Completing the square for a sech-type well on the line

(a) A particle on the line has H = −d²/dx² + V with V = −4 sech⁴x − 20 sech⁶x (ħ²/2m = 1). E₀ is its lowest energy. Bound E₀ from below by factorizing H, and from above by a trial state.
(b) As in (a), with V = −6 sech⁴x − 20 sech⁶x.
(c) As in (a), with V = −16 sech⁴x − 20 sech⁶x.

Bounds are rounded outwards (lower ones down, upper ones up). Gaps, and the percentages by which bounds miss, come from the rounded numbers as printed.

(a) The ground state has no node, so work among even states. Put y = sech²x ∈ (0, 1], so that y′ = −2y tanh x, tanh²x = 1 − y and V = −4y² − 20y³.

For real W(x), integrating ‖ψ′ + Wψ‖² by parts gives H = A†A + U, with A = d/dx + W and U = V + W′ − W². As A†A ≥ 0, E₀ ≥ inf U, and a number lies under U if the difference can be written with no negative term.

With W = ay tanh x, U = −2ay + (−a² + 3a − 4)y² + (a² − 20)y³, and inf U is largest near a = 6.83. For W = 7y tanh x,
  W′ = 21y² − 14y and W² = 49y² − 49y³
  U = −14y − 32y² + 29y³
  U + 209/12 = 209/12 − 14y − 32y² + 29y³ = (y − 9/10)²(469/40 + 29y) + (339/40)(y − 29/30)² ≥ 0
so E₀ ≥ −209/12 > −17.4167.

With W = (a + by) tanh x, U = −a² + (a² − 2ab + a − 2b)y + (2ab − b² + 3b − 4)y² + (b² − 20)y³, and inf U is largest near a = 3.49 and b = 3.57. For W = (52/15 + 18y/5) tanh x,
  W′ = 54y²/5 − 56y/15 and W² = 2704/225 + 2912y/225 − 12y² − 324y³/25
  U = −2704/225 − 3752y/225 + 94y²/5 − 176y³/25
  U + 254/15 = 1106/225 − 3752y/225 + 94y²/5 − 176y³/25 = (1 − y)[(176/25)(y − 147/176)² + 7/1584] ≥ 0
so E₀ ≥ −254/15 > −16.9334.

Upper bound. The mean energy of any trial state is at least E₀. The state ψ = (sech x)^a has ⟨yⁿ⁺¹⟩/⟨yⁿ⟩ = 2(a + n)/(2a + 2n + 1), and kinetic energy a²/(2a + 1). So ⟨H⟩ = a²/(2a + 1) − 16a(a + 1)/((2a + 1)(2a + 3)) − 160a(a + 1)(a + 2)/((2a + 1)(2a + 3)(2a + 5)), which has a minimum near a = 6.46, and a = 13/2 gives E₀ ≤ 169/56 − 195/56 − 5525/336 = −5681/336 < −16.9077.

So −16.9334 ≤ E₀ ≤ −16.9077, a gap of 0.36% of the zero-point energy (7.08). Numerically (uncertified) E₀ ≈ −16.92168. On the same scale the lower bounds −17.4167 and −16.9334 miss it by 7.0% and 0.17%, and the upper by 0.20%. In the numerical state, and for the last W, ⟨A†A⟩ makes up 2% of E₀ + 254/15 and ⟨U + 254/15⟩ the other 98%.

(b) Put y = sech²x ∈ (0, 1], so that y′ = −2y tanh x, tanh²x = 1 − y and V = −6y² − 20y³.

With W = ay tanh x, U = −2ay + (−a² + 3a − 6)y² + (a² − 20)y³, and inf U is largest near a = 7.08. For W = 7y tanh x,
  W′ = 21y² − 14y and W² = 49y² − 49y³
  U = −14y − 34y² + 29y³
  U + 957/50 = 957/50 − 14y − 34y² + 29y³ = (y − 19/20)²(211/10 + 29y) + (389/4000 − 33y/400) ≥ 0
so E₀ ≥ −957/50 = −19.14.

With W = (a + by) tanh x, U = −a² + (a² − 2ab + a − 2b)y + (2ab − b² + 3b − 6)y² + (b² − 20)y³, and inf U is largest near a = 3.73 and b = 3.59. For W = (149/40 + 18y/5) tanh x,
  W′ = 54y²/5 − 139y/40 and W² = 22201/1600 + 20711y/1600 − 693y²/50 − 324y³/25
  U = −22201/1600 − 26271y/1600 + 933y²/50 − 176y³/25
  U + 747/40 = (1 − y)[(176/25)(y − 581/704)² + 63/14080] ≥ 0
so E₀ ≥ −747/40 = −18.675.

Upper bound. The state ψ = (sech x)^a has ⟨yⁿ⁺¹⟩/⟨yⁿ⟩ = 2(a + n)/(2a + 2n + 1), and kinetic energy a²/(2a + 1). So ⟨H⟩ = a²/(2a + 1) − 24a(a + 1)/((2a + 1)(2a + 3)) − 160a(a + 1)(a + 2)/((2a + 1)(2a + 3)(2a + 5)), which has a minimum near a = 6.73, and a = 7 gives E₀ ≤ 49/15 − 448/85 − 5376/323 = −90349/4845 < −18.6478.

So −18.6750 ≤ E₀ ≤ −18.6478, a gap of 0.37% of the zero-point energy (7.34). Numerically (uncertified) E₀ ≈ −18.66493. On the same scale the lower bounds −19.1400 and −18.6750 miss it by 6.5% and 0.14%, and the upper by 0.23%. In the numerical state, and for the last W, ⟨A†A⟩ makes up 2% of E₀ + 747/40 and ⟨U + 747/40⟩ the other 98%.

(c) Put y = sech²x ∈ (0, 1], so that y′ = −2y tanh x, tanh²x = 1 − y and V = −16y² − 20y³.

With W = ay tanh x, U = −2ay + (−a² + 3a − 16)y² + (a² − 20)y³, and inf U is largest near a = 8.23. For W = 8y tanh x,
  W′ = 24y² − 16y and W² = 64y² − 64y³
  U = −16y − 56y² + 44y³
  U + 225/8 = 225/8 − 16y − 56y² + 44y³ = 44y(y − 19/20)² + (1 − y)(2811/100 − 138y/5) + 3/200 ≥ 0
so E₀ ≥ −225/8 = −28.125.

Upper bound. The state ψ = (sech x)^a has ⟨yⁿ⁺¹⟩/⟨yⁿ⟩ = 2(a + n)/(2a + 2n + 1), and kinetic energy a²/(2a + 1). So ⟨H⟩ = a²/(2a + 1) − 64a(a + 1)/((2a + 1)(2a + 3)) − 160a(a + 1)(a + 2)/((2a + 1)(2a + 3)(2a + 5)), which has a minimum near a = 7.95, and a = 8 gives E₀ ≤ 64/17 − 4608/323 − 38400/2261 = −62144/2261 < −27.485.

So −28.125 ≤ E₀ ≤ −27.485, a gap of 7.5% of the zero-point energy (8.51). Numerically (uncertified) E₀ ≈ −27.4949. On the same scale the lower bound misses it by 7.4%, and the upper by 0.12%. In the numerical state, ⟨A†A⟩ makes up 17% of E₀ + 225/8 and ⟨U + 225/8⟩ the other 83%.